Choosing operators to bound an observable: one N–F σ bond and two lone pairs of difluoramine with its F1–N and N–F3 bonds stretched to 1.85 Å

Difluoramine (F₂HN, SMILES FNF, with its heavy atoms numbered from the left), with its F1–N and N–F3 bonds stretched from 1.38 to 1.85 Å. We keep 6 electrons in 4 atom-centred combinations of RHF/cc-pVDZ orbitals, and freeze the other 20. They are 1 = p(F1), 2 = p′(F1), 3 = p(F1→N), 4 = p(N→F1).

Let a_p and b_p remove an up and a down electron from orbital p, and E_pq = a_p†a_q + b_p†b_q. Then H = Σ h_pq E_pq + ½ Σ (pq|rs) (E_pq E_rs − δ_qr E_ps) is defined by these rounded integrals, with h_pq = h_qp and (pq|rs) = (qp|rs) = (rs|pq). Any others are set to zero. That can drop small repulsion integrals, apart from their mean field, which we add to h. With that and the rounding, this H is only a model of the active space. Energies are in millihartree.
h11 = −4362, h22 = −4350, h33 = −4428, h44 = −2194, h13 = 10, h23 = 9, h24 = 1, h34 = −93
(11|11) = 910, (11|22) = 816, (11|33) = 820, (11|44) = 312, (22|22) = 902, (22|33) = 817, (22|44) = 313, (33|33) = 926, (33|44) = 356, (44|44) = 750
(12|12) = 45, (13|13) = 49, (23|23) = 49, (34|34) = 8
(11|13) = −3, (11|23) = −2, (11|34) = −14, (22|13) = −2, (22|23) = −2, (22|34) = −13, (33|13) = −3, (33|23) = −2, (33|34) = −11, (44|34) = −4

E₀ is the lowest energy of this finite-basis H for 6 electrons with total spin 0. ⟨H⟩ is linear in the moments γ_pq = ⟨E_pq⟩ and Γ(pq|rs) = ⟨E_pq E_rs⟩ − δ_qr γ_ps, the spin-free one- and two-electron reduced density matrices (RDMs). As H is real, we can take the state to be real, with γ_pq = γ_qp and Γ(pq|rs) = Γ(rs|pq) = Γ(qp|sr). Minimizing ⟨H⟩ over all values of the moments that meet a chosen set of necessary conditions is a semidefinite program, and gives a lower bound (the variational 2-RDM method, or bootstrap).

Our operators are the excitations E_pq, the triplet excitations M_pq = √6 b_p†a_q, the singlet pairs S_pq = b_q a_p + b_p a_q, the triplet pairs T_pq = √6 a_q a_p, the hole pairs S† and T†, and c_p = √2 a_p and c†. The square roots only clear fractions. Averaging a state over all directions of its spin leaves γ and Γ unchanged, so we always do so, for trial states too. Then γ and Γ determine the averages of our operators' products. Normal ordering gives
⟨E_pq†E_rs⟩ = δ_pr γ_qs + Γ(qp|rs)
⟨M_pq†M_rs⟩ = 3δ_pr γ_qs − Γ(qp|rs) − 2Γ(qs|rp)
⟨S_pq†S_rs⟩ = Γ(pr|qs) + Γ(ps|qr)
For holes, add 2δ_pq w_rs + 2δ_rs w_pq − δ_ps w_rq − δ_rq w_ps to each Γ(pq|rs), where w = δ − γ.

The N-representability conditions that we impose are:
- Sum rules, two for the number of electrons and one for the total spin: Σ γ_pp = 6, Σ_r Γ(pq|rr) = 5γ_pq and Σ_r Γ(pr|rq) = −γ_pq.
- Box bounds: 0 ≤ γ_pp ≤ 2, 0 ≤ Γ(pp|qq) ≤ 4, and any other γ is within ±1 and Γ within ±2.
- ⟨A†A⟩ ≥ 0 for each single operator A above.
- The square O†O has ⟨O†O⟩ ≥ 0 for every real combination O of the operators in a chosen basis, so that their moment matrix ⟨A†B⟩ is positive semidefinite. It has a block for each type of operator, and the constant 1 counts as type E. Complete blocks give the P (S, T), Q (S†, T†) and G (E, M) conditions. With only two holes, Q alone would already be exact.

This H is small enough to diagonalize, so we do that first. To make a trial state, we take the main kets of the exact lowest state, and optimize and round their amplitudes. This trial state, which we don't normalize, gives an upper bound. In its kets, pq creates the singlet pair a_p†b_q† + a_q†b_p†, and pp creates a_p†b_p†.
ψ = 50|11 22 34⟩ + 37|11 22 33⟩ + 17|11 22 44⟩ − |11 33 44⟩ − |22 33 44⟩
Its energy is U ≈ −14439.073, and its correlation energy, counted from the determinant of its most occupied natural orbitals, is 72. The orbitals hold 2.00, 2.00, 1.16 and 0.84 electrons. By the gap we mean U minus the lower bound, and by a gain or loss a rise or fall of the lower bound. We also solve with complete blocks beforehand, and use that bound and E₀ to judge our progress and decide when to stop.

We want to bound X = γ44 − Γ(44|44) in the lowest state with this number and spin. It is the probability that orbital 4 holds exactly one electron, and is 0.7508 in ψ. That lowest state has ⟨H⟩ ≤ U, so we add that to the conditions, and find the least and the greatest X that they allow. We start from 6 operators, add 7 by a greedy search for the energy's bound, and drop 1 that adds little to it. That gives this basis:
Block M: M34, M44
Block S†: S11†, S22†, S33†, S34†, S44†
Block T: all but T24

We first find the interval that complete blocks allow, so that we can stop if ours gets nearly as narrow. At each step we look for single operators or groups of up to three that would rule out the solution at either end, and shortlist them by cheap estimates that use ψ. We try each candidate by solving for both ends again, and keep the one that narrows the interval most per operator. Those that we show or work through are picked afterwards: the winner, the best for each end and for the energy, and a sample that favours the better ones. We give each with the lowest eigenvalue that its block would have at each end's solution, and with what it would gain for the energy's own lower bound. The ends are rounded outwards, and their rises and falls follow from the rounded ends. Choices are made before rounding, and ties or very near ties are broken arbitrarily. Gains, losses and computed bounds follow from the rounded gaps, so a very small gain or loss shows as zero. Moments, matrix entries, weights and other diagnostics are each rounded from unrounded values, so they can disagree in the last digits, or show as zero when small. Numbers are computed in floating point unless they are called proved. Proved bounds are also rounded outwards, and the proof rounds U up. By the minimizer we mean the optimal moments, taken near their analytic centre if they aren't unique.

Step 1. Now 0.545 ≤ X ≤ 0.904, and the gap is 26.85. We try 20 candidates, and show 7.
The solution with the least X has Γ(14|43) = −2 (0.00 in ψ; coefficient 0 in ⟨H⟩) and Γ(13|44) = −2 (0.00 in ψ; coefficient 0 in ⟨H⟩). For A = M13 and B = M44,
⟨A†A⟩ = 3γ33 − 2Γ(11|33) − Γ(13|31) = 0.00
⟨A†B⟩ = −Γ(13|44) − 2Γ(14|43) = 6, ⟨B†B⟩ = 3γ44 − 3Γ(44|44) = 1.64
So O = A − 0.9B has ⟨O†O⟩ = −9.5, against 1.8 in ψ.
add | eigenvalue at the least X | at the greatest | rise of the least X | fall of the greatest | gain for the energy
E13, E44 | −1.7 | −1.6 | 0.053 | 0.032 | 11.63
E23, E44 | −1.7 | −1.6 | 0.031 | 0.019 | 7.26
M13 | −5.3 | −4.8 | 0.053 | 0.031 | 11.55
M13, M22 | −8.3 | −8.3 | 0.080 | 0.048 | 16.37
M14 | −5.9 | −5.9 | 0.054 | 0.034 | 11.94
M22 | −2.8 | −3.7 | 0.007 | 0.003 | 1.81
M23 | −5.3 | −4.8 | 0.004 | 0.003 | 0.99
We keep M14, which moves an electron from p(N→F1) to p(F1) and flips its spin.

Step 2. Now 0.599 ≤ X ≤ 0.870, and the gap is 14.91. We try 21 candidates, and show 8.
The solution with the least X has Γ(23|44) = −2 (0.00 in ψ; coefficient 0 in ⟨H⟩), Γ(24|43) = −2 (0.00 in ψ; coefficient 0 in ⟨H⟩), γ44 = 0.70, Γ(22|44) = 1.40, Γ(24|42) = −0.70, Γ(33|44) = 0.60 and Γ(34|43) = 0.60. For O = M24 − M34,
⟨O†O⟩ = [3γ44 − 2Γ(22|44) − Γ(24|42)] + [3γ44 − 2Γ(33|44) − Γ(34|43)] + 2[2Γ(23|44) + Γ(24|43)] = 0.00 + 0.30 − 12.00 = −11.70, against 0.3 in ψ.
add | at the least | at the greatest | rise | fall | energy
E21, E23 | −2.0 | −2.0 | 0.023 | 0.016 | 4.03
E23, E44 | −1.6 | −1.6 | 0.044 | 0.032 | 7.27
M21 | −0.39 | −0.26 | 0.000 | 0.000 | 0.00
M22 | −2.8 | −3.3 | 0.010 | 0.005 | 1.82
M23 | −5.2 | −4.9 | 0.006 | 0.004 | 1.00
M24 | −5.9 | −6.0 | 0.029 | 0.021 | 4.97
S24† | −4.1 | −3.7 | 0.007 | 0.005 | 1.25
T24 | −1.8 | −1.3 | 0.001 | 0.000 | 0.02
We keep M24, which moves an electron from p(N→F1) to p′(F1) and flips its spin.

Step 3. Now 0.628 ≤ X ≤ 0.849, and the gap is 9.94. We try 20 candidates, and show 9.
The solution with the least X has Γ(23|42) = −2 (−0.81 in ψ; coefficient 0 in ⟨H⟩), Γ(22|34) = 1.04 (1.62 in ψ; coefficient −26 in ⟨H⟩, counting every term with this moment), γ33 = 1.27, γ34 = 0.89, γ44 = 0.73, Γ(22|33) = 2.54, Γ(22|44) = 1.46, Γ(23|32) = −1.27 and Γ(24|42) = −0.73. For O = M23 − M24,
⟨O†O⟩ = [3γ33 − 2Γ(22|33) − Γ(23|32)] + [3γ44 − 2Γ(22|44) − Γ(24|42)] − 2[3γ34 − 2Γ(22|34) − Γ(23|42)] = 0.00 + 0.00 − 5.18 = −5.18, against less than 0.01 in ψ.
add | at the least | at the greatest | rise | fall | energy
E12, E32 | −1.7 | −1.6 | 0.023 | 0.017 | 3.31
E21, E23 | −2.0 | −2.0 | 0.028 | 0.022 | 4.03
M23 | −3.5 | −3.4 | 0.034 | 0.025 | 4.88
M32 | −1.1 | −0.90 | 0.006 | 0.002 | 0.63
M33 | −0.92 | −0.37 | 0.011 | 0.000 | 0.72
M43 | −0.93 | −0.026 | 0.011 | 0.000 | 0.72
S13† | −2.8 | −2.8 | 0.008 | 0.006 | 1.34
S23† | −0.68 | −0.65 | 0.000 | 0.000 | 0.00
T24 | −3.2 | −2.8 | 0.021 | 0.015 | 2.99
We keep M23, which moves an electron from p(F1→N) to p′(F1) and flips its spin.

Step 4. Now 0.662 ≤ X ≤ 0.824, and the gap is 5.06. We try 19 candidates, and show 8.
The solution with the least X has Γ(11|34) = 1.12 (1.62 in ψ; coefficient −28 in ⟨H⟩), Γ(13|41) = −1.14 (−0.81 in ψ; coefficient 0 in ⟨H⟩), γ33 = 1.24, γ34 = 0.87, γ44 = 0.76, Γ(11|33) = 2.48, Γ(11|44) = 1.52, Γ(13|31) = −1.24 and Γ(14|41) = −0.76. For O = M13 − M14,
⟨O†O⟩ = [3γ33 − 2Γ(11|33) − Γ(13|31)] + [3γ44 − 2Γ(11|44) − Γ(14|41)] − 2[3γ34 − 2Γ(11|34) − Γ(13|41)] = 0.00 + 0.00 − 3.02 = −3.02, against less than 0.01 in ψ.
add | at the least | at the greatest | rise | fall | energy
E21, E23 | −2.0 | −2.0 | 0.046 | 0.039 | 4.03
M11 | −1.8 | −0.90 | 0.003 | 0.000 | 0.01
M13 | −2.6 | −2.1 | 0.006 | 0.000 | 0.01
M13, M22 | −6.5 | −6.3 | 0.037 | 0.025 | 3.02
M21 | −6.0 | −6.0 | 0.012 | 0.009 | 1.34
M33 | −1.4 | −0.75 | 0.006 | 0.000 | 0.00
S23† | −0.054 | −0.11 | 0.000 | 0.000 | 0.00
T24 | −1.8 | −1.1 | 0.000 | 0.000 | 0.05
We keep E21 and E23.

Step 5. Now 0.7089 ≤ X ≤ 0.7849, and the gap is 1.032. We try 24 candidates, and show 9.
The solution with the greatest X has γ24 = −0.134 (0.00 in ψ; coefficient 2 in ⟨H⟩), γ22 = 2.00, γ44 = 0.869, Γ(22|44) = 1.74, Γ(24|42) = −0.87, Γ(24|44) = 0.018 and Γ(44|44) = 0.08. For O = S24† − 0.4 S44†,
⟨O†O⟩ = [2 − γ22 − γ44 + Γ(22|44) + Γ(24|42)] + 0.16[4 − 4γ44 + 2Γ(44|44)] − 0.8[2Γ(24|44) − 2γ24] = 0.001 + 0.109 − 0.243 = −0.133, against 0.13 in ψ.
add | at the least | at the greatest | rise | fall | energy
E11 | −0.43 | −0.33 | 0.0002 | 0.0000 | 0.006
E22 | −0.17 | −0.12 | 0.0000 | 0.0000 | 0.000
E31 | −1.0 | −0.73 | 0.0002 | 0.0000 | 0.006
M12 | −0.066 | −0.15 | 0.0000 | 0.0000 | 0.000
M43 | −0.87 | −0.26 | 0.0055 | 0.0000 | 0.000
S24† | −0.21 | −0.19 | 0.0091 | 0.0118 | 0.424
T24 | −0.076 | −0.021 | 0.0011 | 0.0007 | 0.050
c2†, c3† | −0.19 | −0.13 | 0.0027 | 0.0016 | 0.119
c2†, c3†, c4† | −0.27 | −0.16 | 0.0092 | 0.0075 | 0.425
We keep S24†, which puts a singlet pair into p′(F1) and p(N→F1).

Step 6. Now 0.7180 ≤ X ≤ 0.7731, and the gap is 0.608. We try 20 candidates, and show 5.
The solution with the greatest X has Γ(23|42) = −0.40 (−0.81 in ψ; coefficient 0 in ⟨H⟩). For A = S23† and B = S24†,
⟨A†A⟩ = 2 − γ22 − γ33 + Γ(22|33) + Γ(23|32) = 0
⟨A†B⟩ = −γ34 + Γ(22|34) + Γ(23|42) = 0.19, ⟨B†B⟩ = 2 − γ22 − γ44 + Γ(22|44) + Γ(24|42) = 0.00
So O = A − B has ⟨O†O⟩ = −0.38, against 0 in ψ.
add | at the least | at the greatest | rise | fall | energy
1 | −0.0091 | −0.0058 | 0.0031 | 0.0003 | 0.119
M11 | −1.9 | −1.5 | 0.0242 | 0.0162 | 0.564
M31 | −0.0010 | −0.00015 | 0.0004 | 0.0001 | 0.018
M43 | −0.86 | −0.49 | 0.0108 | 0.0008 | 0.216
S23† | −0.15 | −0.20 | 0.0073 | 0.0092 | 0.308
We keep M11, which flips the spin in p(F1).

Step 7. Now 0.74226 ≤ X ≤ 0.75686, and the gap is 0.044. We try 19 candidates, and show 6.
The solution with the least X has γ34 = 0.820 (0.811 in ψ; coefficient −186 in ⟨H⟩) and Γ(22|33) = 2.334 (2.324 in ψ). For A = M23, B = M24 and C = M42,
⟨A†A⟩ = 3γ33 − 2Γ(22|33) − Γ(23|32) = 0.0008
⟨A†B⟩ = 3γ34 − 2Γ(22|34) − Γ(23|42) = 0.00053, ⟨B†B⟩ = 3γ44 − 2Γ(22|44) − Γ(24|42) = 0.0008
⟨A†C⟩ = −3Γ(23|24) = −0.041, ⟨B†C⟩ = −3Γ(24|24) = 0.031, ⟨C†C⟩ = 3γ22 − 2Γ(22|44) − Γ(24|42) = 3.50
So O = A − 0.9B + 0.02C has ⟨O†O⟩ = −0.00086, against 0.000023 in ψ.
add | at the least | at the greatest | rise | fall | energy
E44 | −0.000063 | −0.000047 | 0.00000 | 0.00000 | 0.000
M31 | −0.0012 | −0.0011 | 0.00187 | 0.00179 | 0.019
M33 | −0.018 | −0.017 | 0.00002 | 0.00001 | 0.000
M42 | −0.00070 | −0.00068 | 0.00008 | 0.00007 | 0.001
S23† | −0.022 | −0.018 | 0.00014 | 0.00010 | 0.001
T13†, T14† | −0.00053 | −0.00061 | 0.00002 | 0.00003 | 0.000
We keep M31, which moves an electron from p(F1) to p(F1→N) and flips its spin.

Step 8. Now 0.74413 ≤ X ≤ 0.75507, and the gap is 0.025. We try 19 candidates, and show 8.
The solution with the least X has Γ(12|24) = −0.028 (0.000 in ψ; coefficient 0 in ⟨H⟩), γ14 = −0.009 (0.000 in ψ; coefficient 0 in ⟨H⟩), γ11 = 2.000, γ44 = 0.835, Γ(12|21) = −1.999 and Γ(24|42) = −0.834. For O = E21 + E24,
⟨O†O⟩ = [γ11 + Γ(12|21)] + [γ44 + Γ(24|42)] + 2[γ14 + Γ(12|24)] = 0.001 + 0.001 − 0.074 = −0.072, against 0.0006 in ψ.
add | at the least | at the greatest | rise | fall | energy
E24 | −0.036 | −0.035 | 0.00000 | 0.00000 | 0.000
M12 | −0.038 | −0.034 | 0.00000 | 0.00000 | 0.000
M21 | −0.075 | −0.073 | 0.00014 | 0.00013 | 0.001
M22 | −0.076 | −0.073 | 0.00003 | 0.00002 | 0.000
M33 | −0.055 | −0.053 | 0.00003 | 0.00002 | 0.000
M41 | −0.0054 | −0.0057 | 0.00074 | 0.00071 | 0.006
M42 | −0.00077 | −0.00073 | 0.00011 | 0.00010 | 0.001
T24 | −0.00043 | −0.00036 | 0.00000 | 0.00000 | 0.000
We keep M41, which moves an electron from p(F1) to p(N→F1) and flips its spin.

Step 9. Now 0.74487 ≤ X ≤ 0.75436, and the gap is 0.019. We try 18 candidates, and show 5.
The solution with the least X has Γ(12|24) = −0.052 (0.00 in ψ; coefficient 0 in ⟨H⟩), γ22 = 2.000, γ44 = 0.835, Γ(11|44) = 1.67, Γ(14|22) = 0.01, Γ(14|41) = −0.84 and Γ(22|22) = 2.000. For O = M14 − M22,
⟨O†O⟩ = [3γ44 − 2Γ(11|44) − Γ(14|41)] + [3γ22 − 3Γ(22|22)] + 2[2Γ(12|24) + Γ(14|22)] = 0.005 + 0.000 − 0.188 = −0.183, against 0.001 in ψ.
add | at the least | at the greatest | rise | fall | energy
E13 | −0.20 | −0.18 | 0.00000 | 0.00000 | 0.000
M13 | −0.93 | −0.94 | 0.00017 | 0.00014 | 0.001
M22 | −0.10 | −0.10 | 0.00026 | 0.00022 | 0.002
S12† | −0.048 | −0.047 | 0.00011 | 0.00010 | 0.001
T13†, T34† | −0.062 | −0.059 | 0.00006 | 0.00006 | 0.001
We keep M22, which flips the spin in p′(F1).

Step 10. Now 0.74513 ≤ X ≤ 0.75414, and the gap is 0.017. We try 20 candidates, and show 9.
The solution with the least X has γ34 = 0.818 (0.811 in ψ; coefficient −186 in ⟨H⟩) and Γ(23|42) = −0.818 (−0.811 in ψ; coefficient 0 in ⟨H⟩). For A = M23, B = M24 and C = M42,
⟨A†A⟩ = 3γ33 − 2Γ(22|33) − Γ(23|32) = 0.0008
⟨A†B⟩ = 3γ34 − 2Γ(22|34) − Γ(23|42) = 0.00069, ⟨B†B⟩ = 3γ44 − 2Γ(22|44) − Γ(24|42) = 0.0008
⟨A†C⟩ = −3Γ(23|24) = −0.041, ⟨B†C⟩ = −3Γ(24|24) = 0.031, ⟨C†C⟩ = 3γ22 − 2Γ(22|44) − Γ(24|42) = 3.49
So O = A − 0.9B + 0.02C has ⟨O†O⟩ = −0.0012, against 0.00002 in ψ.
add | at the least | at the greatest | rise | fall | energy
E41 | −0.0015 | −0.0013 | 0.00000 | 0.00000 | 0.000
M12 | −0.72 | −0.74 | 0.00000 | 0.00000 | 0.000
M13 | −0.68 | −0.69 | 0.00015 | 0.00016 | 0.001
M21 | −0.13 | −0.14 | 0.00009 | 0.00008 | 0.001
M42 | −0.0014 | −0.0013 | 0.00018 | 0.00015 | 0.001
M32 | −0.0060 | −0.0048 | 0.00018 | 0.00015 | 0.001
T13†, T34† | −0.016 | −0.016 | 0.00009 | 0.00008 | 0.001
T14†, T23† | −1.3 | −1.4 | 0.00000 | 0.00000 | 0.000
T23†, T24† | −0.00068 | −0.00071 | 0.00010 | 0.00011 | 0.001
We keep M42, which moves an electron from p′(F1) to p(N→F1) and flips its spin.

We have added 11 operators. We stop here, because little is left to gain in this way. A greedy search for the energy's bound, in which we allow larger groups, would have added E21, E23, M11, M13, M14, M23, M24, M31, M41, S23† and S24† instead.
basis | least X | greatest X | energy's gap
chosen for X | 0.7453 | 0.7540 | 0.016
chosen for the energy | 0.7453 | 0.7540 | 0.015
complete | 0.7455 | 0.7538 | 0.014

For a proof, we bound H + fX from below with our basis, where 1/|f| is about the multiplier of the energy condition at each end. The certificates, rounded to rational numbers and verified in exact arithmetic, prove that in every state with this number and spin:
⟨H⟩ + 7.2X ≥ −14433.7067, so ⟨H⟩ ≤ −14439.0729 gives X ≥ 0.7453.
⟨H⟩ − 7.3X ≥ −14444.5771, so ⟨H⟩ ≤ −14439.0729 gives X ≤ 0.7540.
So we have proved 0.7453 ≤ X ≤ 0.7540 in the lowest state of this H with this number and spin. The exact state from our earlier diagonalization has X ≈ 0.7497.